Raising a lower bound a few operators at a time: one C–N π bond and one unpaired electron of the radical cation of N-methylmethanimine with its C1–N–C3–H7 dihedral at 65°

C₂H₅N⁺, the radical cation of N-methylmethanimine (SMILES CN=C, with its heavy atoms numbered from the left), turned about its N–C3 bond so that the dihedral C1–N–C3–H7 is 65° (from 0°). Bond lengths in Å: N–C3 1.22. We keep 3 electrons in 3 atom-centred combinations of ROHF/6-31G orbitals of the doublet, and freeze the other 20. They are 1 = p(N), 2 = p(C3), 3 = p′(N).

Let a_p and b_p remove an up and a down electron from orbital p, and E_pq = a_p†a_q + b_p†b_q. Then H = Σ h_pq E_pq + ½ Σ (pq|rs) (E_pq E_rs − δ_qr E_ps) is defined by these rounded integrals, with h_pq = h_qp and (pq|rs) = (qp|rs) = (rs|pq). Any others are set to zero. That can drop small repulsion integrals, apart from their mean field, which we add to h. With that and the rounding, this H is only a model of the active space. Energies are in millihartree.
h11 = −1873, h22 = −1321, h33 = −1728, h12 = −164, h13 = −8, h23 = 3
(11|11) = 760, (11|22) = 360, (11|33) = 601, (22|22) = 617, (22|33) = 344, (33|33) = 601
(12|12) = 5, (13|13) = 35, (23|23) = 2
(11|12) = −14, (11|13) = 2, (22|12) = −5, (33|12) = −11, (33|23) = 2

E₀ is the lowest energy of this finite-basis H for 3 electrons with total spin 1/2. ⟨H⟩ is linear in the moments γ_pq = ⟨E_pq⟩ and Γ(pq|rs) = ⟨E_pq E_rs⟩ − δ_qr γ_ps, the spin-free one- and two-electron reduced density matrices (RDMs). As H is real, we can take the state to be real, with γ_pq = γ_qp and Γ(pq|rs) = Γ(rs|pq) = Γ(qp|sr). Minimizing ⟨H⟩ over all values of the moments that meet a chosen set of necessary conditions is a semidefinite program, and gives a lower bound (the variational 2-RDM method, or bootstrap).

Our operators are the excitations E_pq, the triplet excitations M_pq = √6 b_p†a_q, the singlet pairs S_pq = b_q a_p + b_p a_q, the triplet pairs T_pq = √6 a_q a_p, the hole pairs S† and T†, and c_p = √2 a_p and c†. The square roots only clear fractions. Averaging a state over all directions of its spin leaves γ and Γ unchanged, so we always do so, for trial states too. Then γ and Γ determine the averages of our operators' products. Normal ordering gives
⟨E_pq†E_rs⟩ = δ_pr γ_qs + Γ(qp|rs)
⟨M_pq†M_rs⟩ = 3δ_pr γ_qs − Γ(qp|rs) − 2Γ(qs|rp)
⟨S_pq†S_rs⟩ = Γ(pr|qs) + Γ(ps|qr)
For holes, add 2δ_pq w_rs + 2δ_rs w_pq − δ_ps w_rq − δ_rq w_ps to each Γ(pq|rs), where w = δ − γ.

The N-representability conditions that we impose are:
- Sum rules, two for the number of electrons and one for the total spin: R = Σ γ_pp − 3, R_pq = Σ_r Γ(pq|rr) − 2γ_pq and V = Σ Γ(pq|qp) are zero.
- Box bounds: 0 ≤ γ_pp ≤ 2, 0 ≤ Γ(pp|qq) ≤ 4, and any other γ is within ±1 and Γ within ±2.
- ⟨A†A⟩ ≥ 0 for each single operator A above.
- The square O†O has ⟨O†O⟩ ≥ 0 for every real combination O of the operators in a chosen basis, so that their moment matrix ⟨A†B⟩ is positive semidefinite. It has a block for each type of operator, and the constant 1 counts as type E. Complete blocks give the P (S, T), Q (S†, T†) and G (E, M) conditions.

This H is small enough to diagonalize, so we do that first. To make a trial state, we take the main kets of the exact lowest state, and optimize and round their amplitudes. This trial state, which we don't normalize, gives an upper bound. In its kets, pq creates the singlet pair a_p†b_q† + a_q†b_p†, pp creates a_p†b_p†, and a lone p creates a_p†.
ψ = 50|11 3⟩ + 50|12 3⟩ + 20|22 3⟩ + 5|13 2⟩ − 2|11 2⟩ + |22 1⟩
Its energy is U ≈ −3906.850, and its correlation energy, counted from the determinant of its most occupied natural orbitals, is 28. The orbitals hold 1.28, 0.72 and 1.00 electrons. By the gap we mean U minus the lower bound, and by a gain or loss a rise or fall of the lower bound. We also solve with complete blocks beforehand, and use that bound and E₀ to judge our progress and decide when to stop.

We start with an empty basis. The bound is then −4180.0.

At each step we look for single operators or small groups that would rule out the current minimizer, and shortlist them, mainly by cheap estimates that use ψ. We try each candidate by solving again, and keep the one that raises the bound most per operator. Those that we show or work through are picked afterwards: the winner, and a sample that favours large gains and violations. Choices are made before rounding, and ties or very near ties are broken arbitrarily. Gains, losses and computed bounds follow from the rounded gaps, so a very small gain or loss shows as zero. Moments, matrix entries, weights and other diagnostics are each rounded from unrounded values, so they can disagree in the last digits, or show as zero when small. Numbers are computed in floating point unless they are called proved. Proved bounds are rounded outwards, and the windows between them come from the printed numbers, as do percentages. By the minimizer we mean the optimal moments, taken near their analytic centre if they aren't unique.

The dual solution is a certificate: it writes ⟨H⟩ as the bound plus nonnegative terms, such as weighted squares. A term's slack is its value in ψ, so the slacks add up to the gap and show where the bound, or ψ, falls short. In a tight certificate, an operator's square can therefore have a large weight only if the operator nearly annihilates ψ. A certificate's split into squares isn't unique, so squares that we quote in different places can come from different splits.

Step 1. The gap is 273.1. We try 22 candidates, and show 12.
(a) The minimizer has Γ(12|22) = −2 (0.26 in ψ; coefficient −10 in ⟨H⟩, counting every term with this moment), γ11 = 1, γ12 = 1, γ22 = 1, Γ(11|22) = 1, Γ(12|21) = 0 and Γ(22|22) = 0. For O = M21 − 0.9 M22,
⟨O†O⟩ = [3γ11 − 2Γ(11|22) − Γ(12|21)] + 0.81[3γ22 − 3Γ(22|22)] − 1.8[3γ12 − 3Γ(12|22)] = 1.00 + 2.43 − 16.20 = −12.77, against 0.1 in ψ.
Adding M21 and M22 would constrain γ12 and Γ(12|22), whose box-bound terms have slack 39 + 11 = 50. They gain 29.0.
(b) The minimizer has Γ(11|12) = 2 (0.64 in ψ; coefficient −28 in ⟨H⟩) and Γ(11|11) = 0. For O = E11 − E12,
⟨O†O⟩ = [γ11 + Γ(11|11)] + [γ22 + Γ(12|21)] − 2[γ12 + Γ(11|12)] = 1.00 + 1.00 − 6.00 = −4.00, against 0.21 in ψ.
Adding E11 and E12 would constrain γ12 and Γ(11|12), whose box-bound terms have slack 39 + 18 = 57. They gain 31.5.
(c) The minimizer has Γ(11|13) = −2 (0.01 in ψ; coefficient 4 in ⟨H⟩), Γ(13|33) = 2 (0.00 in ψ; coefficient 0 in ⟨H⟩), γ13 = 1 (0.01 in ψ; coefficient −16 in ⟨H⟩), γ33 = 1, Γ(11|33) = 1, Γ(13|31) = −1 and Γ(33|33) = 0. For O = M13 − 0.8 M11 + 0.6 M33,
⟨O†O⟩ = [3γ33 − 2Γ(11|33) − Γ(13|31)] + 0.64[3γ11 − 3Γ(11|11)] + 0.36[3γ33 − 3Γ(33|33)] − 1.6[3γ13 − 3Γ(11|13)] − 3.6Γ(13|33) + 0.96[Γ(11|33) + 2Γ(13|31)] = 2.00 + 1.92 + 1.08 − 14.40 − 7.20 − 0.96 = −17.56, against 3.2 in ψ.
Adding M11, M13 and M33 would constrain γ13, Γ(13|33) and Γ(11|13), whose box-bound terms have slack 11 + 5 + 3 = 19. They gain 8.7.
Gains from other candidates: M11 and M13 → 8.7; M11, M13 and M21 → 34.3; M13 and M31 → 46.6; M23 and M32 → 4.0; S11 and S22 → 10.0; S11, S22 and S33 → 84.0; S11 and S33 → 70.0; S11†, S22† and S33† → 84.0; S11† and S33† → 70.0.
We keep S11 and S33.

In tables, O combines the new operators, and perhaps some already in the basis, so that its square has a negative average at the minimizer.

Step 2. The gap is 203.1. We try 22 candidates, and show 10.
The off-diagonal moments that lower the minimizer's energy most, relative to ψ, are Γ(11|12) = 2 (0.64 in ψ; coefficient −28 in ⟨H⟩), γ12 = 1 (0.89 in ψ; coefficient −328 in ⟨H⟩), Γ(12|33) = 2 (0.89 in ψ; coefficient −22 in ⟨H⟩) and γ13 = 1 (0.01 in ψ; coefficient −16 in ⟨H⟩).
The minimizer has Γ(11|12) = 2 (0.64 in ψ; coefficient −28 in ⟨H⟩), γ11 = 1, γ12 = 1, γ22 = 1, Γ(11|11) = 0 and Γ(12|21) = 0. For O = E11 − E12,
⟨O†O⟩ = [γ11 + Γ(11|11)] + [γ22 + Γ(12|21)] − 2[γ12 + Γ(11|12)] = 1.00 + 1.00 − 6.00 = −4.00, against 0.21 in ψ.
Adding E11 and E12 would constrain γ12 and Γ(11|12), whose box-bound terms have slack 39 + 18 = 57. They gain 31.5.
Other candidates:
add | O | ⟨O†O⟩ | in ψ | gain
E21, E33 | E21 − E33 | −2.0 | 1.1 | 10.0
M11, M13 | M13 − 0.9 M11 | −12 | 2.6 | 8.7
M21, M22 | M21 − 0.9 M22 | −13 | 0.1 | 29.0
M23, M32 | M23 − M32 | −12 | 2.8 | 4.0
M23, M33 | M23 − 0.8 M33 | −7.7 | 3.7 | 7.5
S12 | S11 − 0.9 S12 | −6.4 | 0.03 | 33.3
S13 | S11 + S13 | −8.0 | 1.9 | 8.0
S22 | S11 + S22 | −8.0 | 2.6 | 14.0
S12†, S22† | S22† + 0.9 S12† | −10 | <0.1 | 35.4
We keep S12, which takes a singlet pair from p(N) and p(C3). The operator S12 − 0.7 S11 takes an electron from the antibonding combination of p(C3) and p(N), φ2 − 0.7φ1 (where φ_p is orbital p), which holds only 0.07 electrons. So its square averages to only 0.085 in ψ, against 1.2 for S12 alone. The new certificate has S12 in the square of S11 − 0.6 S12, with weight 7.5, and its cross terms with S12 supply −18 of the coefficient −28 of Γ(11|12) in ⟨H⟩.

Step 3. The gap is 169.8. We try 22 candidates, and show 12.
Terms with most slack, taking at most one from each block: 348(1 − γ12) has 37; 12(2 − Γ(12|33)) has 13.
(a) The minimizer has Γ(23|33) = −2 (0.00 in ψ; coefficient 4 in ⟨H⟩), Γ(23|23) = −2 (0.00 in ψ; coefficient 2 in ⟨H⟩), γ22 = 1, γ23 = −1, γ33 = 0.91, Γ(23|32) = 0.85 and Γ(33|33) = 0.11. For O = E33 + 0.9 E32 + 0.8 E23,
⟨O†O⟩ = [γ33 + Γ(33|33)] + 0.81[γ22 + Γ(23|32)] + 0.64[γ33 + Γ(23|32)] + 1.8[γ23 + Γ(23|33)] + 1.6Γ(23|33) + 1.44Γ(23|23) = 1.02 + 1.50 + 1.13 − 5.40 − 3.20 − 2.88 = −7.83, against 1.8 in ψ.
Adding E23, E32 and E33 would constrain Γ(23|33), γ23 and Γ(23|23), whose box-bound terms have slack 8 + 6 + 4 = 18. They gain 9.4.
(b) The minimizer has Γ(13|33) = 2 (0.00 in ψ; coefficient 0 in ⟨H⟩), Γ(11|33) = 0.85 and Γ(13|31) = −0.85. For O = S13 − S33,
⟨O†O⟩ = [Γ(11|33) + Γ(13|31)] + 2Γ(33|33) − 4Γ(13|33) = 0.00 + 0.22 − 8.00 = −7.78, against 0.55 in ψ.
Adding S13 would constrain Γ(13|33) and Γ(11|13), whose box-bound terms have slack 5 + 3 = 8. It gains 8.0.
(c) The minimizer has Γ(22|22) = 0. For O = S22 + S33,
⟨O†O⟩ = 2Γ(22|22) + 2Γ(33|33) + 4Γ(23|23) = 0.00 + 0.22 − 8.00 = −7.78, against 0.22 in ψ.
Adding S22 would constrain Γ(12|12) and Γ(23|23), whose box-bound terms have slack 11 + 4 = 15. It gains 16.3.
Gains from other candidates: the constant and E13 → 8.9; E21 and E33 → 8.2; E32 and E33 → 6.4; M11 and M13 → 8.9; M11, M13 and M33 → 8.9; M12 and M21 → 8.3; S11† and S13† → 12.0; S11† and S22† → 10.0; S12† and S22† → 13.6.
We keep S22, which takes a singlet pair from p(C3). The new certificate has S22 in the square of S22 + 0.03 S12 + 0.011 S11 + …, with weight 117, and its cross terms with S22 supply all of the coefficient 5 of Γ(12|12) in ⟨H⟩.

Step 4. The gap is 153.5. We try 22 candidates, and show 10.
(a) The minimizer has γ22 = 1.00 (0.72 in ψ), Γ(12|22) = −0.01 (0.26 in ψ; coefficient −10 in ⟨H⟩), Γ(12|21) = −0.02 (0.60 in ψ; coefficient 5 in ⟨H⟩), γ11 = 1.01, γ12 = 1, Γ(11|22) = 1.02 and Γ(22|22) = 0.00. For O = S22† + 0.8 S12†,
⟨O†O⟩ = [4 − 4γ22 + 2Γ(22|22)] + 0.64[2 − γ11 − γ22 + Γ(11|22) + Γ(12|21)] + 1.6[2Γ(12|22) − 2γ12] = 0.00 + 0.63 − 3.23 = −2.60, against 0.08 in ψ.
Adding S12† and S22† would constrain γ12, whose box-bound term has slack 40. They gain 43.5.
(b) The minimizer has Γ(13|33) = 2 (0.00 in ψ; coefficient 0 in ⟨H⟩), Γ(11|33) = 0.98, Γ(13|31) = −0.98 and Γ(33|33) = 0.01. For O = S13 − S33,
⟨O†O⟩ = [Γ(11|33) + Γ(13|31)] + 2Γ(33|33) − 4Γ(13|33) = 0.00 + 0.02 − 8.00 = −7.98, against 0.55 in ψ.
Adding S13 would constrain Γ(13|33) and Γ(11|13), whose box-bound terms have slack 5 + 3 = 8. It gains 8.0.
(c) The minimizer has Γ(11|13) = −2 (0.01 in ψ; coefficient 4 in ⟨H⟩), γ13 = 1 (0.01 in ψ; coefficient −16 in ⟨H⟩), γ33 = 0.99 and Γ(11|11) = 0.02. For O = M13 − 0.8 M11 + 0.6 M33,
⟨O†O⟩ = [3γ33 − 2Γ(11|33) − Γ(13|31)] + 0.64[3γ11 − 3Γ(11|11)] + 0.36[3γ33 − 3Γ(33|33)] − 1.6[3γ13 − 3Γ(11|13)] − 3.6Γ(13|33) + 0.96[Γ(11|33) + 2Γ(13|31)] = 1.99 + 1.90 + 1.06 − 14.40 − 7.20 − 0.94 = −17.59, against 3.2 in ψ.
Adding M11, M13 and M33 would constrain γ13, Γ(13|33) and Γ(11|13), whose box-bound terms have slack 11 + 5 + 3 = 19. They gain 8.7.
Gains from other candidates: E12 and E33 → 13.7; E31 and E33 → 10.9; E32 and E33 → 6.3; M11 and M13 → 8.7; M13 and M23 → 2.5; S23 → 7.2; c1, c2 and c3 → 11.9.
We keep S12† and S22†. The operator S22† + 1.4 S12† puts an electron into the bonding combination of p(C3) and p(N), φ2 + 1.4φ1, which already holds 1.94 electrons. So its square averages to only 0.15 in ψ, against 1.3 for S22† alone. The new certificate has S22† in the square of S12† + 0.92 S22†, with weight 37, and its cross terms with S22† supply −136 of the coefficient −328 of γ12 in ⟨H⟩.

Step 5. The gap is 110.0. We try 22 candidates, and show 11.
Slack in each block or other part of the certificate, leaving out any that rounds to zero: box bounds 63, single operators 23, S 24.
Terms with most slack: 236(1 − γ12) has 25; the square of S11 + 0.59 S22 + 0.53 S33 − 0.21 S12 with weight 16 has 23.
(a) The minimizer has Γ(11|13) = −2 (0.01 in ψ; coefficient 4 in ⟨H⟩) and γ13 = 1 (0.01 in ψ; coefficient −16 in ⟨H⟩). For A = M13, B = M11 and C = M12,
⟨A†A⟩ = 3γ33 − 2Γ(11|33) − Γ(13|31) = 2.10
⟨A†B⟩ = 3γ13 − 3Γ(11|13) = 9, ⟨B†B⟩ = 3γ11 − 3Γ(11|11) = 2.69
⟨A†C⟩ = 3γ23 − 2Γ(11|23) − Γ(12|31) = −3, ⟨B†C⟩ = 3γ12 − 3Γ(11|12) = 1.96, ⟨C†C⟩ = 3γ22 − 2Γ(11|22) − Γ(12|21) = 0
So O = A − 0.9B + 0.6C has ⟨O†O⟩ = −18, against 1.9 in ψ.
Adding M11, M12 and M13 would constrain γ12, γ13, γ23 and Γ(11|13), whose box-bound terms have slack 25 + 11 + 6 + 3 = 45. They gain 66.8.
(b) The minimizer has Γ(11|11) = 0.21 (0.67 in ψ), Γ(11|12) = 0.35 (0.64 in ψ; coefficient −28 in ⟨H⟩), γ11 = 1.10, γ12 = 1, γ22 = 0.59, Γ(11|22) = 0.59 and Γ(12|21) = 0.59. For O = S11† + 0.6 S12†,
⟨O†O⟩ = [4 − 4γ11 + 2Γ(11|11)] + 0.36[2 − γ11 − γ22 + Γ(11|22) + Γ(12|21)] + 1.2[2Γ(11|12) − 2γ12] = 0.02 + 0.54 − 1.56 = −1.00, against 0.04 in ψ.
Adding S11† would constrain γ12, whose box-bound term has slack 25. It gains 20.0.
(c) The minimizer has Γ(23|33) = −2 (0.00 in ψ; coefficient 4 in ⟨H⟩), Γ(22|33) = 0.53, Γ(23|32) = −0.06 and Γ(33|33) = 0.68. For O = S23 + 0.9 S33,
⟨O†O⟩ = [Γ(22|33) + Γ(23|32)] + 1.62Γ(33|33) + 3.6Γ(23|33) = 0.47 + 1.10 − 7.20 = −5.63, against 0.46 in ψ.
Adding S23 would constrain Γ(23|33) and Γ(13|22), whose box-bound terms have slack 8 + 5 = 13. It gains 6.4.
Gains from other candidates: the constant and E13 → 6.7; E11, E31 and E33 → 10.4; E13 and E22 → 6.2; E32 and E33 → 7.9; M21 and M22 → 40.5; S13 → 7.2; S11† and S13† → 32.0; c1, c2 and c3 → 25.8.
We keep M11, M12 and M13. To see why M12 and M11 go together, note that M12|22 3⟩ = M11|12 3⟩. These kets have amplitudes 20 and 50 in ψ, so they cancel in M12 − 0.4 M11. Its square averages to 0.014 in ψ, against 0.33 for M12 alone. The new certificate has M11 in the square of M12 − 0.45 M11 + …, with weight 85, and its cross terms with M11 supply −229 of the coefficient −328 of γ12 in ⟨H⟩.

Step 6. The gap is 43.2. We try 23 candidates, and show 9.
Slack by part: box bounds 25.7, single operators 9.3, M 3.2, S 4.9, S† 0.1.
Terms with most slack: 12(1 − γ13) has 12; the square of S13† with weight 34 has 9.
Off the diagonal, the energy is lowered most by γ13 = 1 (0.01 in ψ; coefficient −16 in ⟨H⟩), Γ(13|13) = −0.29 (0.00 in ψ; coefficient 35 in ⟨H⟩) and Γ(23|33) = −2 (0.00 in ψ; coefficient 4 in ⟨H⟩).
add | O | ⟨O†O⟩ | in ψ | gain
1, E31 | E31 − 0.7 | −0.55 | 1.0 | 4.5
E32, E33 | E32 + 0.9 E33 | −4.0 | 1.2 | 8.8
M22, M23, M32 | M22 + 0.9 M23 + 0.5 M32 | −12 | 3.5 | 14.1
S13 | S13 + 0.8 S12 | −2.9 | 1.3 | 12.8
S23 | S23 + S33 | −7.3 | 0.46 | 7.3
S13† | S13† + 0.7 S12† | −1.4 | 0.88 | 1.9
S23† | S23† − 0.9 S22† | −6.2 | 1.8 | 5.3
S33† | S33† + 0.9 S12† + 0.8 S22† | −1.1 | 0.01 | 4.7
c1, c2, c3 | c2 + 0.9 c3 − 0.8 c1 | −2.3 | 0.86 | 9.5
We keep S13, which takes a singlet pair from p(N) and p′(N).

Step 7. The gap is 30.4. We try 22 candidates, and show 8.
Terms with most slack: the square of S13† with weight 34 has 9; 4.0(2 − Γ(22|23)) has 8; the square of S33 + 0.45 S11 + 0.08 S22 − 0.06 S12 + … with weight 21 has 5.
Off the diagonal, the energy is lowered most by γ13 = 0.84 (0.01 in ψ; coefficient −16 in ⟨H⟩), Γ(13|13) = −0.29 (0.00 in ψ; coefficient 35 in ⟨H⟩), Γ(13|31) = −0.90 (−0.73 in ψ; coefficient 35 in ⟨H⟩) and γ12 = 0.907 (0.892 in ψ; coefficient −328 in ⟨H⟩).
add | O | ⟨O†O⟩ | in ψ | gain
E22, E23 | E22 − E23 | −2.3 | 1.6 | 3.4
E22, E32 | E32 − 0.9 E22 | −2.4 | 1.1 | 5.3
M21 | M11 + 0.7 M21 − 0.6 M13 | −1.7 | 0.57 | 1.7
M22, M23, M32 | M22 + 0.7 M23 + 0.7 M32 | −13 | 3.2 | 16.2
M22, M32 | M32 + 0.9 M22 | −8.3 | 2.5 | 15.1
S23 | S22 − S23 | −7.3 | 0.70 | 10.0
S23† | S23† − 0.9 S22† | −5.6 | 1.8 | 4.1
S33† | S33† + 0.9 S12† + 0.8 S22† | −1.1 | 0.01 | 4.8
We keep S23, which takes a singlet pair from p(C3) and p′(N).

If a square averages to −v at the minimizer, forcing it up to zero should raise the bound by about kv²/2, where k is its stiffness. A new operator often gains more than that, since it allows other squares too. One extra solve gives the stiffness of every square: 1/k = gᵀ(∇²Φ)⁻¹g, where g is the gradient of that average with respect to the independent moments, and Φ = −μ Σ log det is the interior-point solver's barrier, summed over the blocks and scalar inequalities, at the central path's point with μ = gap/200. These estimates can be a poor guide, so we leave them out at steps where box bounds account for much of the gap.

Step 8. The gap is 20.41. We try 22 candidates, and show 7.
Off the diagonal, the energy is lowered most by γ13 = 0.72 (0.01 in ψ; coefficient −16 in ⟨H⟩), Γ(13|13) = −0.27 (0.00 in ψ; coefficient 35 in ⟨H⟩) and Γ(13|31) = −0.91 (−0.73 in ψ; coefficient 35 in ⟨H⟩).
add | lowest eigenvector of the enlarged matrix | eigenvalue −v | eigenvector's square in ψ | k | kv²/2 | gain
M21 | 0.7 M11 + 0.6 M21 − 0.3 M13 + 0.3 M12 | −0.37 | 0.22 | 10 | 0.68 | 2.04
M32 | 0.7 M12 + 0.6 M32 − 0.3 M11 − 0.1 M13 | −2.1 | 0.44 | 2.9 | 6.4 | 2.51
M32, M33 | 0.7 M32 + 0.5 M12 − 0.4 M33 − 0.2 M11 + … | −3.3 | 1.1 | 0.51 | 2.8 | 2.63
S13†, S23†, S33† | 0.6 S33† + 0.5 S23† + 0.4 S13† + 0.3 S22† + … | −3.2 | 0.09 | 0.32 | 1.6 | 15.83
S13†, S33† | 0.7 S13† + 0.6 S33† + 0.3 S12† + 0.1 S22† | −1.8 | 0.14 | 1.4 | 2.3 | 8.00
S33† | 0.6 S33† + 0.6 S12† + 0.5 S22† | −0.42 | 0.003 | 73 | 6.4 | 4.27
T12†, T13† | 0.9 T12† − 0.4 T13† | −0.27 | 0.18 | 56 | 2.0 | 2.39
We keep S13†, S23† and S33†. The operator S23† + 1.4 S13† puts an electron into the bonding combination of p(C3) and p(N), φ2 + 1.4φ1, which already holds 1.94 electrons. So its square averages to only 0.10 in ψ, against 0.74 for S23† alone. The new certificate has S23† in the square of S13† + 0.4 S23† − 0.04 S22† − 0.023 S33† + …, with weight 32, and its cross terms with S23† supply 3.3 of the coefficient 6 of γ23 in ⟨H⟩.

Step 9. The gap is 4.58. We try 15 candidates, and show 7.
add | eigenvector | −v | in ψ | k | kv²/2 | gain
E13, E22, E23 | 0.9 E13 + 0.4 E23 − 0.08 E22 | −0.024 | 0.052 | 1100 | 0.32 | 0.41
E13, E23 | 0.9 E13 + 0.4 E23 | −0.019 | 0.047 | 1100 | 0.20 | 0.25
M21, M23 | 0.6 M13 + 0.5 M23 − 0.5 M11 − 0.4 M21 + … | −0.060 | 0.057 | 26 | 0.05 | 0.13
M23 | 0.8 M12 − 0.4 M11 + 0.3 M13 + 0.3 M23 | −0.011 | 0.025 | 660 | 0.04 | 0.11
M33 | 0.9 M12 − 0.4 M11 + 0.1 M33 + 0.04 M13 | −0.030 | 0.016 | 3800 | 1.7 | 2.15
S11† | 0.8 S11† + 0.6 S13† + 0.2 S12† + 0.2 S23† + … | −0.16 | 0.016 | 36 | 0.46 | 0.62
T12, T13, T23 | 0.7 T23 + 0.6 T12 − 0.3 T13 | −0.050 | 0.069 | 58 | 0.07 | 0.07
We keep M33, which flips the spin in p′(N). The new certificate has M33 in the square of M12 − 0.42 M11 + 0.08 M33 + 0.04 M13, with weight 88, and its cross terms with M33 supply −14 of the coefficient −22 of Γ(12|33) in ⟨H⟩.

Step 10. The gap is 2.430. We try 16 candidates, and show 7.
Slack by part: single operators 0.08, M 0.90, S 0.28, S† 1.17.
Terms with most slack: the square of S13† + 0.49 S23† + 0.07 S33† + 0.04 S12† + … with weight 28 has 1.1; the square of M12 − 0.42 M11 + 0.08 M33 + 0.04 M13 with weight 88 has 0.9.
Off the diagonal, the energy is lowered most by Γ(13|31) = −0.79 (−0.73 in ψ; coefficient 35 in ⟨H⟩), γ13 = 0.05 (0.01 in ψ; coefficient −16 in ⟨H⟩) and Γ(11|13) = −0.015 (0.011 in ψ; coefficient 4 in ⟨H⟩).
add | eigenvector | −v | in ψ | k | kv²/2 | gain
M21 | 0.7 M11 + 0.7 M21 − 0.1 M13 + 0.06 M12 + … | −0.045 | 0.028 | 200 | 0.20 | 0.299
M22 | 0.7 M22 + 0.6 M11 + 0.3 M12 − 0.2 M13 + … | −0.037 | 0.038 | 130 | 0.089 | 0.253
M32 | 0.9 M12 − 0.4 M11 + 0.09 M32 + 0.08 M33 + … | −0.0078 | 0.017 | 1200 | 0.037 | 0.114
S11† | 0.7 S13† + 0.7 S11† + 0.3 S23† − 0.2 S22† + … | −0.12 | 0.018 | 42 | 0.30 | 0.403
T12, T13 | T12 + 0.06 T13 | −0.0032 | 0.012 | 1500 | 0.008 | 0.021
T12, T23 | T12 + 0.2 T23 | −0.029 | 0.029 | 200 | 0.084 | 0.145
T12†, T13†, T23† | 0.9 T12† + 0.4 T13† + 0.3 T23† | −0.037 | 0.027 | 140 | 0.10 | 0.148
We keep S11†, which puts a singlet pair into p(N).

With 16 operators added, the bound is −3908.877 and the gap is 2.027. We stop here to keep the program small.

To judge what completing one block would gain, we can add up kv²/2 over the negative eigenvectors that it would have at the last minimizer:
block | lowest eigenvalue | Σ kv²/2 | gain
E | −0.00044 | <0.001 | 0.002
M | −0.016 | 0.55 | 1.506
T | 0.010 | 0 | 0.000
T† | 0.010 | 0 | 0.000
Completing every block, which gives all of P, Q and G, would leave a gap of 0.521. Adding the T1 and T2 conditions as well, ⟨O†O + OO†⟩ ≥ 0 for every cubic O, would leave 0.023.

A cheaper search takes the candidate with the highest score per operator at each step, without trying the others. Let −v be the lowest eigenvalue that the candidate's block would have at the minimizer, and s the average in ψ of that eigenvector's square. To offset the factors √6, we divide the violations in blocks M, T and T† by 3 before comparing them. From the same start, each score picks up to 14 operators, and stops sooner if it finds no candidate that fits. These are its picks, and the gap after each:
By the violation v: S11† and S13† → 261.1; S33† → 191.1; S22† → 177.1; S12† → 135.6; S23† → 131.9; E11, E12 and E13 → 91.0; E31 and E32 → 54.2; S12 and S22 → 10.75; E33 → 6.64.
By the relative violation v/(v + s): S12† and S22† → 237.6; S33† → 233.6; S13† → 229.6; S23† → 225.7; S11† → 131.9; S11 and S12 → 113.6; S22 → 67.9; S33 → 61.2; S23 → 52.4; S13 → 4.46; M12 and M21 → 4.00.
By their product v²/(v + s): S11† and S13† → 261.1; S33† → 191.1; S22† → 177.1; S12† → 135.6; S23† → 131.9; E11, E12 and E13 → 91.0; E31 and E32 → 54.2; S12 and S22 → 10.75; S11 → 8.01.
The search above left 4.58 after 14 operators.

For a proof in whole numbers, we take the conditions that we chose, and leave out operators or split blocks wherever that loses little. We then search for whole numbers near their sum-of-squares certificate for 20⟨H⟩, by lattice reduction and simulated annealing, having found nothing good enough for 4⟨H⟩ or 10⟨H⟩. Each Gram matrix Z below is given by its lower triangle. It is positive semidefinite, since in Gaussian elimination every pivot is positive, and so Σ Z_AB ⟨A†B⟩ ≥ 0.

M12: 1861
M11: −794 339
M33: 136 −58 10
M13: 28 −12 2 1
Pivots: 1861, 0.24, 0.06, 0.54

S12: 1252
S22: −766 1063
S11: −922 328 773
S33: −59 0 55 174
S13: 18 1 −17 −40 18
S23: 0 −14 5 27 −12 9
Pivots: 1252, 594, 0.23, 135, 7.9, 0.72

S22†: 989
S12†: 894 825
S13†: −1 10 567
S33†: 10 59 43 463
S11†: −303 −231 19 120 204
S23†: 0 0 284 −21 −5 147
Pivots: 989, 17, 560, 315, 1.9, 0.46

Sum rules: −22827 R + 6721 R11 − 712 R12 + 2124 R22 + 56 R23 + 4600 R33 − 58 V
Subtract the averages of all these from 20⟨H⟩. For example, these coefficients of 20⟨H⟩ split as follows:
γ12: −6560 = −4764 (M) − 3220 (S†) + 1424 (sum rules)
Γ(11|12): −560 = 4764 (M) − 3688 (S) − 924 (S†) − 712 (sum rules)
Γ(12|21): 100 = −1861 (M) + 1252 (S) + 825 (S†) − 116 (sum rules)
Γ(12|22): −200 = −3064 (S) + 3576 (S†) − 712 (sum rules)
Γ(12|33): −440 = −272 (M) − 24 (S) + 568 (S†) − 712 (sum rules)
Γ(13|31): 700 = 231 (M) + 18 (S) + 567 (S†) − 116 (sum rules)
The remainder is −78183 + 224Γ(33|33), which by the box bounds is at least −78183.
So E₀ ≥ −78183/20. The computed bound was −3908.877, so this shorter proof gives up 0.273.

With the trial state, we have proved −3909.150 ≤ E₀ ≤ −3906.850, a window of 2.300, or 8.2% of ψ's correlation energy. Our earlier diagonalization gave E₀ ≈ −3906.873, so the lower bound is off by 2.277 and the upper by 0.023.